Bound states of a network with eleven attractive vertices and two leads

The wires are AC, EH, HJ, JK of length 1; BL, CD, CF, CI, GI, KM of length 2; AB, DE, EG, KL, LN of length 3. Half-infinite leads start at G and J. A continuous ψ has the energy ∫ψ′² + Σαψ(vertex)², with α = −2 at A, B, F, I and K; α = −1 at D, E, H, J, L and M; α = 0 at C, G and N. Count the levels λ = −κ² below the continuum, and bound them.

Bounds on λ and κ are rounded outwards (lower ones down, upper ones up), and for the supersolution κ coth κℓ is rounded down and κ/sinh κℓ up. Percentages and factors come from the printed bounds, and are rounded up.

For given vertex values, named after the vertices, the least energy is approached with ψ linear on the wires and nearly constant on the leads:

−2A²/3 − 7B²/6 + 5C²/2 − D²/6 + 2E²/3 − 3F²/2 + 5G²/6 + H² − I² + J² − K²/6 + L²/6 − M²/2 + N²/3 − 2AB/3 − 2AC − BL − CD − CF − CI − 2DE/3 − 2EG/3 − 2EH − GI − 2HJ − 2JK − 2KL/3 − KM − 2LN/3
= −(3/2)(F + C/3)² − (1/2)(M + K)² + (1/3)(N − L)² − (2/3)(A + B/2 + 3C/2)² − (B − C/2 + L/2)² − (1/6)(D + 3C + 2E)² + (5/6)(G − 2E/5 − 3I/5)² + (H − E − J)² − (13/10)(I + 5C/13 + 2E/13)² + (953/156)(C + 168E/953 − 39L/953)² + (39/953)(E − 953J/39 + 14L/13)² − (953/39)(J + 39K/953 − 42L/953)² + (1070/2859)(K − 1079L/1070)² − (329/1070)L².

With eight negative squares, there are exactly eight negative levels.

Cutting every wire at its midpoint lowers all levels, and forcing ψ = 0 at a vertex's neighbours raises the lowest. Either way, each attractive vertex is left at the centre of a star, whose κ solves one equation.

vertex | cut star | pinned star
A | κ[tanh(κ/2) + tanh(3κ/2)] = 2, κ ≤ 1.304 | κ[coth(κ) + coth(3κ)] = 2, κ ≥ 0.787
B | κ[tanh(κ) + tanh(3κ/2)] = 2, κ ≤ 1.142 | κ[coth(2κ) + coth(3κ)] = 2, κ ≥ 0.977
D | κ[tanh(κ) + tanh(3κ/2)] = 1, κ ≤ 0.714 | κ[coth(2κ) + coth(3κ)] = 1, κ ≥ 0.323
E | κ[tanh(κ/2) + 2 tanh(3κ/2)] = 1, κ ≤ 0.589 | unbound: Σ1/ℓ = 5/3 ≥ 1
F | κ[tanh(κ)] = 2, κ ≤ 2.066 | κ[coth(2κ)] = 2, κ ≥ 1.99
H | κ[2 tanh(κ/2)] = 1, κ ≤ 1.044 | unbound: Σ1/ℓ = 2 ≥ 1
I | κ[2 tanh(κ)] = 2, κ ≤ 1.2 | κ[2 coth(2κ)] = 2, κ ≥ 0.957
J | κ[1 + 2 tanh(κ/2)] = 1, κ ≤ 0.624 | unbound: Σ1/ℓ = 2 ≥ 1
K | κ[tanh(κ/2) + tanh(κ) + tanh(3κ/2)] = 2, κ ≤ 0.96 | κ[coth(κ) + coth(2κ) + coth(3κ)] = 2, κ ≥ 0.293
L | κ[tanh(κ) + 2 tanh(3κ/2)] = 1, κ ≤ 0.544 | unbound: Σ1/ℓ = 7/6 ≥ 1
M | κ[tanh(κ)] = 1, κ ≤ 1.2 | κ[coth(2κ)] = 1, κ ≥ 0.957

So −4.27 ≤ λ₁ ≤ −3.96.

For given vertex values, the least energy plus κ²∫ψ² is a quadratic form. Its matrix Q has the diagonal α + κ×(leads) + Σκ coth κℓ and the off-diagonals −κ/sinh κℓ. At κ = 2.01, (κ coth κℓ, κ/sinh κℓ) is (2.083, 0.549) for ℓ = 1; (2.011, 0.073) for ℓ = 2; (2.010, 0.010) for ℓ = 3. Rounded down and applied to (1, 1, 1, 1, 1, 20, 1, 1, 1, 1, 1, 1, 1, 1), Q gives

A: 2.093×1 − 0.010×1 − 0.549×1 = 1.534
B: 2.021×1 − 0.010×1 − 0.073×1 = 1.938
C: 8.116×1 − 0.549×1 − 0.073×(1 + 20 + 1) = 5.961
D: 3.021×1 − 0.073×1 − 0.010×1 = 2.938
E: 5.103×1 − 0.010×(1 + 1) − 0.549×1 = 4.534
F: 0.011×20 − 0.073×1 = 0.147
G: 6.031×1 − 0.010×1 − 0.073×1 = 5.948
H: 3.166×1 − 0.549×(1 + 1) = 2.068
I: 2.022×1 − 0.073×(1 + 1) = 1.876
J: 5.176×1 − 0.549×(1 + 1) = 4.078
K: 4.104×1 − 0.549×1 − 0.010×1 − 0.073×1 = 3.472
L: 5.031×1 − 0.073×1 − 0.010×(1 + 1) = 4.938
M: 1.011×1 − 0.073×1 = 0.938
N: 2.010×1 − 0.010×1 = 2

Such a positive vector with no negative row (a supersolution) makes Q positive semidefinite, so λ₁ ≥ −4.0401. In general Q has one negative pivot for each level below −κ². Take the pivots from A to N.

At κ = 2 they are 2.07, 2.00, 7.93, 3.00, 5.07, 0.00067, 6.00, 3.09, 2.00, 5.05, 4.02, 5.00, 1.00, 2.00, and at 1.999 the negative one is F's −0.00033, so −4.0000 ≤ λ₁ ≤ −3.9960.
At κ = 1.032 they are 0.368, 0.078, 2.02, 1.07, 2.40, −0.970, 3.13, 1.37, 0.074, 2.18, 1.11, 0.840, 0.0012, 1.02, and at 1.031 the negative ones are F's −0.97 and M's −9.7×10⁻⁵, so −1.0651 ≤ λ₂ ≤ −1.0629.
At κ = 1.025 they are 0.357, 0.064, 1.72, 1.05, 2.38, −0.984, 3.11, 1.36, 0.054, 2.15, 1.09, 0.071, −0.015, 0.973, and at 1.024 the negative ones are F's −0.99, L's −0.12 and M's −0.0031, so −1.0507 ≤ λ₃ ≤ −1.0485.
At κ = 0.986 they are 0.296, −0.019, 6.46, 1.00, 2.28, −0.987, 3.00, 1.29, 0.012, 2.03, 0.961, 0.225, −0.059, 0.947, and at 0.985 the negative ones are B's −0.021, F's −0.99, L's −0.51 and M's −0.057, so −0.9722 ≤ λ₄ ≤ −0.9702.
At κ = 0.865 they are 0.112, −0.354, −0.017, 6.66, 1.98, −0.385, 2.65, 1.09, 1.74, 1.61, 0.547, 0.121, −0.301, 0.753, and at 0.864 the negative ones are B's −0.36, C's −0.062, F's −0.55, L's −0.11 and M's −0.22, so −0.7483 ≤ λ₅ ≤ −0.7464.
At κ = 0.671 they are −0.159, −0.326, 12.4, 0.453, 1.46, −1.24, 2.11, 0.696, −0.541, 0.724, −0.580, 1.54, 0.0031, 0.599, and at 0.67 the negative ones are A's −0.16, B's −0.33, F's −1.2, I's −0.54, K's −0.59 and M's −0.0023, so −0.4503 ≤ λ₆ ≤ −0.4489.
At κ = 0.417 they are −0.451, −0.748, 5.40, 0.065, 0.0065, −4.77, −1.65, 41.9, −0.911, 1.56, −0.446, 0.924, 0.015, 0.210, and at 0.416 the negative ones are A's −0.45, B's −0.75, E's −0.018, F's −0.22, I's −0.91, K's −0.46 and N's −0.12, so −0.17389 ≤ λ₇ ≤ −0.17305.
At κ = 0.172 they are −0.628, −0.956, 4.41, −0.172, 1.32, −1.53, 0.978, 0.218, −1.23, −3.33, 0.189, −0.263, 1.87, 0.00023, and at 0.171 the negative ones are A's −0.63, B's −0.96, D's −0.17, F's −1.5, I's −1.2, J's −3.4, L's −0.28 and N's −0.0033, so −0.02959 ≤ λ₈ ≤ −0.02924.

Against those upper bounds, κ² of the deepest cut stars overstates the binding energies by at most 6.9%, 60%, 38%, 49%, 75%, a factor of 2.5, a factor of 5.4 and a factor of 18, and the supersolution, with κ set just above the numerical ground state's, overstates the first by at most 1.2%.